Delsarte–Yudin and Cohn–Woo three-point bounds for 71 particles on the sphere S⁷ with the Yukawa repulsion exp(−2r)/r

N = 71 classical particles lie on the unit sphere in ℝ⁸, and r is the chord between two. The energy E sums exp(−2r)/r over all 2485 pairs, and E₀ is its minimum.

Bounds are rounded outwards (lower ones down, upper ones up). The percentages that pairs and triples leave or close come from the printed bounds.

Write exp(−2r)/r as f(t), with t = x·y = 1 − r²/2. The zonal polynomials of S⁷ are P₁ = t, P₂ = (8t² − 1)/7, P₃ = (10t³ − 3t)/7, P₄ = (40t⁴ − 20t² + 1)/21, P₅ = (56t⁵ − 40t³ + 5t)/21, … By the addition theorem, each structure factor S_k = 1 + (2/71) Σ_pairs P_k(t) is a sum of squares. For h = Σ c_k P_k,
E = 2520.5 c₀ − 35.5 h(1) + Σ_pairs (f − h) + 35.5 Σ_(k≥1) c_k S_k,
so E₀ ≥ 2520.5 c₀ − 35.5 h(1) if h ≤ f and c₁, c₂, … ≥ 0.

Where should h touch f? The uniform moments are ⟨t^j⟩ = 0, 1/8, 0, 3/80, 0, … If S₁ to S_m vanished, a particle's 70 partners would have Σ t^j = 71⟨t^j⟩ − 1 = −1, 63/8, −1, 133/80, −1, … up to j = m. Rule m, the Gauss or Radau quadrature for these sums, puts w partners at each root t of a polynomial. As f's derivatives are nonnegative, its Hermite interpolant there is an h ≤ f. Each has c_k ≥ 0, and proves E₀ ≥ 35.5 Σ w f. The last column is the rule's own 1 + Σ w P_(m+1)(t), which no real configuration can make negative. All entries are calculated from the unrounded t and w.
m | polynomial | t (w) | f(t) | lower bound | S_(m+1)
1 | 70t + 1 | −0.014 (70) | 0.04067 | 101.0 | −9.0
2 | (t + 1)(552t − 55) | −1 (7.25), 0.100 (62.75) | 0.009158, 0.05090 | 115.7 | −8.8
3 | 496t² + 56t − 55 | −0.394 (30.63), 0.281 (39.37) | 0.02123, 0.07583 | 129.06 | −1.3
4 | (t + 1)(550t² + 2t − 55) | −1 (0.97), −0.318 (34.36), 0.314 (34.67) | 0.009158, 0.02395, 0.08210 | 130.574 | 0.060
At m = 5, 270t³ + 280t² − 25t − 28 has a root outside (−1, 1). Rule 4 has S₆ = 3.6, S₇ = 0.0044, S₈ = 1.1, S₉ = 0.040, S₁₀ = 2.3, and nothing negative up to k = 18, so by duality those degrees add nothing.

For an explicit h of degree 4, round the nodes to −1, −0.3, −0.3, 0.3, 0.3 (doubled where h is tangent). Calculated unrounded and shown to 6 decimals, f's divided differences are
order 0: 0.009158, 0.024658, 0.024658, 0.079288, 0.079288
order 1: 0.022143, 0.040068, 0.09105, 0.190656
order 2: 0.025607, 0.08497, 0.166009
order 3: 0.045664, 0.135064
order 4: 0.06877
h = 0.009158 + 0.022143(t + 1) + 0.025607(t + 1)(t + 0.3) + 0.045664(t + 1)(t + 0.3)² + 0.06877(t + 1)(t + 0.3)²(t − 0.3)
= 0.041236 + 0.078894t + 0.113111t² + 0.135064t³ + 0.06877t⁴
= 0.057954 + 0.119414 P₁ + 0.129059 P₂ + 0.094545 P₃ + 0.036104 P₄.
Here f − h = (t + 1)(t + 0.3)²(t − 0.3)² f⁽⁵⁾(ξ)/120 ≥ 0, h(1) = 0.43708 and E₀ ≥ 130.55.

Could real particles follow rule 4? Call its shells A, B, C. The polynomials ℓ_a = Σ ℓ_ak P_k that are 1 on shell a and 0 on the others are 0.0279 + 0.0041 P₁ + 0.9762 P₂, 0.4392 − 1.5895 P₁ − 2.0287 P₂, 0.5329 + 1.5855 P₁ + 1.0525 P₂. Sums of their products would be uniform averages, so a pair in shell c, at t, would carry 71 Σ ℓ_ak ℓ_bk P_k(t)/n_k − ℓ_a(1)δ_bc − ℓ_b(1)δ_ac triangles with the other sides a and b, where n_k = 1, 8, 35 counts harmonics. The table uses the unrounded t and ℓ, and takes each triangle on one of its sides.
ab on c | Gram determinant | count
AA on A | −4 | −0.028
AB on A | −1.737 | 0.089
AC on A | −0.47 | −0.088
BB on A | −0.405 | −0.382
BC on A | −1×10⁻⁵ | 34.653
CC on A | −0.395 | 0.104
BB on B | 0.632 | 12.692
BC on B | 0.762 | 20.678
CC on B | 0.638 | 13.009
CC on C | 0.766 | 20.772
The count is negative for AA on A, AC on A and BB on A. The count is positive, although a negative determinant forbids the triangle, for AB on A, BC on A and CC on A.

For three distinct particles x, y, z let u = x·y, v = x·z, p = y·z − uv and q = (1 − u²)(1 − v²). The zonal polynomials of the azimuths about x become Q₀ = 1, Q₁ = p, Q₂ = (7p² − q)/6, Q₃ = (3p³ − pq)/2, Q₄ = (33p⁴ − 18p²q + q²)/16, Q₅ = (143p⁵ − 110p³q + 15pq²)/48, … Averaged over triples, M_k[i, j] = 69⟨u^i v^j Q_k⟩ + ⟨u^(i+j) (1 − u²)^k⟩ is positive semidefinite, by the same addition theorem, and the Gram determinant requires q ≥ p². A semidefinite program adds this up to total degree D, and interval arithmetic verifies its bound.
D | moments | nearest shells t (w) with w > 0.06, uncertified | lower bound | seconds
8 | 40 | −1 (1), −0.32 (34.4), 0.31 (34.7) | 130.580 | 0.6
10 | 66 | −1 (0.9), −0.89 (0.1), −0.32 (33.4), −0.25 (1), 0.31 (34.6) | 130.589 | 2.5
12 | 101 | −1 (1), −0.56 (0.2), −0.32 (34.2), 0.14 (0.1), 0.32 (34.5) | 130.596 | 5.9
14 | 146 | …, −0.6 (0.2), −0.32 (34.1), −0.14 (0.1), 0.15 (0.2), 0.32 (34.4) | 130.599 | 9.5
16 | 203 | −1 (1), −0.6 (0.2), −0.32 (34.3), 0.21 (0.4), 0.32 (34.2) | 130.600 | 27

The best of 1000 numerical descents has, numerically, 5 kinds of site (21 + 21 + 14 + 14 + 1), with t from −1 to 0.413. Its verified energy gives 130.600 ≤ E₀ ≤ 130.855. Random positions average 155.71, so the correlation energy (the amount that the upper bound saves) is 24.86. Pairs alone leave 1.1% of the correlation energy. Triples close 2.1% of that at D = 8, 5.3% at D = 10, 7.8% at D = 12, 8.9% at D = 14 and 9.3% at D = 16, leaving 1.0%.

At D = 10 the gain over pairs (uncertified) falls to 85% without M₀, 18% without M₁, 44% without M₂ and 32% without M₃. It stays above 95% without any one of q ≥ p², M₄ and M₅. At D = 16, S₁ to S₆ are 0, 0, 0, 0.0098, 0.064, 3.6 in the relaxed optimum (where 0 means under 10⁻⁴) and 6.6×10⁻⁶, 0.0013, 0.0094, 0.089, 0.035, 3.5 in the trial. On the trial, the certificate's slack comes from penalized triangles (34%), M₃ (28%), M₂ (28%) and smaller terms (10%). No pair's slack can exceed the gap, so interval bounds on it show that a ground state has every r ≥ 0.32.